11 + 6 unequal charges on the sphere S² with the logarithmic repulsion −ln r

17 classical particles lie on the unit sphere in ℝ³: 11 of kind A with charge q = 1 and 6 of kind B with charge q = 2. A pair at chord distance r has the energy qq′ times −ln r. Enclose the lowest total energy E₀.

Bounds are rounded outwards (lower ones down, upper ones up). Unless stated otherwise, gaps come from the printed bounds, and shares of the gap are rounded so that they add up.

With t = x·y = 1 − r²/2, two unit charges have f(t) = −½ ln(2 − 2t). The zonal polynomials of S² are P₁ = t, P₂ = (3t² − 1)/2, P₃ = (5t³ − 3t)/2, P₄ = (35t⁴ − 30t² + 3)/8, … By the addition theorem, Σ_ij z_i z_j P_k(t_ij) ≥ 0 for any weights z.

First take z = q. Then any h = Σ c_k P_k ≤ f with c₁, c₂, … ≥ 0 gives E₀ ≥ [529c₀ − 35h(1)]/2, as Σq = 23 and Σq² = 35. That is the Delsarte–Yudin problem for M = 529/35 ≈ 15.114 equal particles. If their low multipoles vanished, a particle's partners would have Σ t^j = M⟨t^j⟩ − 1, with the uniform average ⟨t^j⟩, that is −1, 4.0381, −1, 2.0229, −1, 1.1592, … The best h of degree m touches f at the nodes t of their Gauss or Radau rule, with weights w, and proves 17.5 Σ w f. The table uses the unrounded t and w.
m | t (w) | f(t) | lower bound
1 | −0.071 (14.11) | −0.3808 | −94.1
2 | −1 (3.47), 0.232 (10.65) | −0.6931, −0.2148 | −82.08
3 | −0.620 (6.8), 0.441 (7.31) | −0.5879, −0.05618 | −77.19
4 | −1 (1.44), −0.384 (6.8), 0.521 (5.87) | −0.6931, −0.5091, 0.02119 | −75.936
5 | −0.834 (3.15), −0.212 (5.81), 0.555 (5.15) | −0.6498, −0.4427, 0.05839 | −75.599

A single h touches f at the same t for all pairs, whatever their charges. Instead give pairs of the kinds a and b their own h_ab = c_ab + Σ G_k[a, b] P_k ≤ f. If the matrices G_k are positive semidefinite, each multipole term T_k = ½ Σ_ij q_i q_j G_k[a_i, a_j] P_k(t_ij) is nonnegative, and E is a constant plus Σ_pairs qq′(f − h_ab) + Σ T_k. A certificate of degree 4, checked in interval arithmetic, is
h_AA = −0.23088 + 0.6578 P₁ + 0.2773 P₂ + 0.1265 P₃ + 0.0447 P₄
h_AB = −0.23572 + 0.6362 P₁ + 0.2501 P₂ + 0.0989 P₃ + 0.0275 P₄
h_BB = −0.24265 + 0.6154 P₁ + 0.2257 P₂ + 0.0778 P₃ + 0.017 P₄
The G_k pass an exact positivity test, with determinants 6.0×10⁻⁵, 3.7×10⁻⁵, 6.0×10⁻⁵, 3.7×10⁻⁶. The constant is qq′c_ab for each pair, less ½q² Σ_k G_k[a, a] for each particle:
E₀ ≥ 55 × (−0.23088) + 132 × (−0.23572) + 60 × (−0.24265) − 5.5 × 1.1063 − 12 × 0.9359 = −75.68789.

Semidefinite programs give the best certificates. The middle columns are the dual optimum's nearest shell with at least 0.05 partners, as t (partners), and are uncertified.
degree | A around A | A around B | B around B | lower bound | seconds
1 | −0.021 (10) | −0.069 (11) | −0.12 (5) | −94.0 | 0.05
2 | 0.303 (8.07) | 0.233 (7.75) | 0.157 (4.1) | −81.97 | 0.07
4 | 0.632 (4.46) | 0.514 (4.04) | 0.389 (2.72) | −75.674 | 0.1
5 | 0.695 (3.33) | 0.545 (3.87) | 0.392 (2.5) | −75.231 | 0.1
7 | 0.698 (2.87) | 0.566 (3.99) | 0.403 (2.07) | −75.1334 | 0.2
12 | 0.701 (2.58) | 0.567 (4.31) | 0.416 (1.7) | −75.1173 | 0.4
20 | 0.701 (2.56) | 0.567 (4.34) | 0.416 (1.68) | −75.1173 | 0.9

The best of 800 numerical descents (point group Cs) has its nearest pairs in these ranges (up to four in a row).
pairs | t (partners) | energy of all such pairs
A around A | 0.72 to 0.65 (2.73), 0.15 (0.18), 0.07 to 0.05 (1.45), −0.01 to −0.02 (0.91) | −15.78508
A around B | 0.6 to 0.51 (4.17), −0.003 to −0.21 (3.5), −0.35 (0.33), −0.44 to −0.55 (1.17) | −36.62442
B around B | 0.46 to 0.37 (1.67), −0.16 (0.67), −0.23 (0.67), −0.4 (0.67) | −22.68345
So −75.1173 ≤ E₀ ≤ −75.0929. Relative to the correlation energy (the 27.39 saved over random positions), the gap is 1.8% with a single h of degree 5, and with matrices 69% at degree 1, 25% at 2, 2.1% at 4, 0.50% at 5, 0.15% at 7, 0.089% at 12 and 0.089% at 20.

From unrounded values, the last gap comes from f − h on AB pairs (19%), T₇ (14%), f − h on BB pairs (12%), T₈ (11%) and other terms, each no larger (44% in all). In the degree-20 certificate, the top eigenvectors of G₁, G₂, …, times the charges, weight a B 1.91, 1.73, 1.45, 1.08, 0.58, −0.09 times as much as an A, against the charge ratio 2.